TE gap above band 1 of a hexagonal photonic crystal of round holes, with plane group p6mm

Light in the plane of an infinite crystal obeys −∇·(∇H/ε) = (2πν)² H, for the field perpendicular to the plane, where ν is 1 over the vacuum wavelength. The cell is spanned by two unit vectors 120° apart. With centres in fractional coordinates, ε = 1 in a disc of radius 0.44 centred at (0, 0); and ε = 16 elsewhere. Bound max ν₁(k) and min ν₂(k) over the Brillouin zone.

Bounds, including that on |k|, are rounded outwards (lower ones down, upper ones up). So are the percentages that bound gap/midgap, which come from the printed bounds on ν.

Wave vectors are listed in the reciprocal basis, so exp(2πi G·r) is periodic for integers G = (h, j), and |G|² = (4/3)[h² + hj + j²]. The discs fill f = π×0.44²/(√3/2) ≈ 0.7023 of the cell. So 1/ε has mean 0.7209 and Fourier coefficients (15/16) × f F S, where F = 2J₁(x)/x at x = 2π|G| × radius, and S is the mean of exp(−2πi G·r) over the centres. These are the first few, with each entry calculated from unrounded values:

G | G² | x | F | S | coefficient
(1, 0) | 4/3 | 3.19 | 0.166 | 1 | 0.1091
(1, 1) | 4 | 5.53 | −0.123 | 1 | −0.0809
(2, 0) | 16/3 | 6.38 | −0.058 | 1 | −0.0383
(2, 1) | 28/3 | 8.45 | 0.064 | 1 | 0.0424
(3, 0) | 12 | 9.58 | 0.030 | 1 | 0.0199
(2, 2) | 16 | 11.06 | −0.034 | 1 | −0.0221
(3, 1) | 52/3 | 11.51 | −0.040 | 1 | −0.0262

Write [g] for a function's matrix in the kept plane waves. Ritz's method, with [1/ε], gives upper bounds. By Cauchy–Schwarz, multiplication by a positive g is at least the operator that is [1/g]⁻¹ on those waves and 0 on the rest. Apply that to g = 1/ε − 1/c, with a constant c > 16. The omitted waves then decouple and see ε = c. So replacing [1/ε] by 1/c + [1/g]⁻¹ gives lower bounds, so long as each omitted wave has |k + G|² ≥ cν².

For example, at k = (1/2, 0) keep the two waves with |k + G|² = 1/3, the next having 1. The better standing wave puts 0.7023 − 0.1164 of its squared gradient in the discs, so its Ritz value is ν² ≈ (1/3)×(0.5859/1 + 0.4141/16), and ν₁ ≤ 0.452. For ν = 0.183, c ≈ 29.86, and the replacement's smaller eigenvalue is 1/c + 1/(0.5859×1.0347 + 0.4141×34.470) ≈ 0.1007, at least ν²/|k|² ≈ 0.1005. So ν₁ ≥ 0.183 there.

Symmetry and time reversal leave 1/12 of the zone, a triangle with corners Γ = (0, 0), M = (1/2, 0) and K = (1/3, 1/3). There |k| ≤ 0.667, so c = (least omitted |G| − 0.667)²/0.58², rounded down, serves up to ν = 0.58. The usual inverse rule, [ε]⁻¹, is the limit c → ∞, which has no such guarantee. Where a coarse search puts the edges:

waves | next G² | c | ν₁ at K | ν₂ at M | ν₂ by the inverse rule | time
19 | 28/3 | 16.9 | [0.205, 0.444] | [0.326, 0.521] | 0.442 | 5 ms
61 | 76/3 | 56.6 | [0.244, 0.348] | [0.437, 0.508] | 0.445 | 10 ms
199 | 76 | 192 | [0.247, 0.273] | [0.447, 0.483] | 0.448 | 50 ms
595 | 676/3 | 611 | [0.248, 0.263] | [0.449, 0.470] | 0.450 | 0.5 s

With 595 waves, the symmetry points and corners have:

k | vacuum ν² | ν₁ | ν₂
Γ | 0, 4/3 (×6) | [0.000, 0.001] | [0.540, 0.580]
M | 1/3 (×2) | [0.228, 0.242] | [0.449, 0.470]
K | 4/9 (×3) | [0.248, 0.263] | [0.473, 0.497]

The quadratic form is convex in k. So on a triangle, the top Ritz value in the centre's lowest state is greatest at a corner, and bounds ν₁ from above. Five triangles give ν₁ ≤ 0.324:

corners | its ν there
Γ, (1/4, 0), (1/6, 1/6) | 0.136, 0.172, 0.204
(1/6, 1/6), (1/3, 1/12), (1/4, 1/4) | 0.194, 0.231, 0.255
(1/4, 0), M, (1/6, 1/6) | 0.179, 0.315, 0.209
(1/4, 1/4), (1/3, 1/12), K | 0.246, 0.256, 0.308
(1/3, 1/12), M, K | 0.249, 0.274, 0.324

For ν₂, take the lower-bound form, replace it by its tangent in k at the centre, and add a large penalty, of rank one, on its own lowest state there. The least eigenvalue is then at most ν₂², and concave in k, so it's least at a corner. Five triangles give ν₂ ≥ 0.425:

corners | its ν there
Γ, (1/4, 0), (1/6, 1/6) | 0.538, 0.512, 0.506
(1/6, 1/6), M, K | 0.489, 0.425, 0.434
(1/4, 0), (1/3, 1/12), (1/6, 1/6) | 0.514, 0.466, 0.516
(1/4, 0), (3/8, 0), (1/3, 1/12) | 0.512, 0.470, 0.470
(3/8, 0), M, (1/3, 1/12) | 0.469, 0.436, 0.470

Now bisect the worst cell repeatedly, each half keeping its parent's bound if that is better.

triangles | max ν₁ ≤ | min ν₂ ≥ | gap/midgap ≥ | time
1 + 1 | 0.387 | 0.369 | not proved | 0.4 s
5 + 5 | 0.324 | 0.425 | 26.9% | 2.6 s
20 + 20 | 0.266 | 0.449 | 51.1% | 10 s
80 + 20 | 0.263 | 0.449 | 52.2% | 17 s

So 0.263 < ν < 0.449 has no TE mode. Conversely ν₁ ≥ 0.248 at K and ν₂ ≤ 0.470 at M, which encloses both edges and limits the ratio to 61.9%. Before rounding, the cutoff's uncertainty in those two levels makes up nearly all of the enclosures' combined width. Those two Ritz states hold 85% and 30% of their electric energy where ε = 16.

With 301 waves and other sizes:

radius | max ν₁ | min ν₂
0.38 | [0.202, 0.211] | [0.336, 0.360]
0.42 | [0.228, 0.243] | [0.407, 0.437]
0.46 | [0.278, 0.317] | [0.486, 0.511]
0.5 | [0.484, 0.566] | [0.540, 0.554]

Raising ε anywhere lowers every frequency, so 0.317 < ν < 0.407 stays free of TE modes even if each radius errs independently by up to 0.02.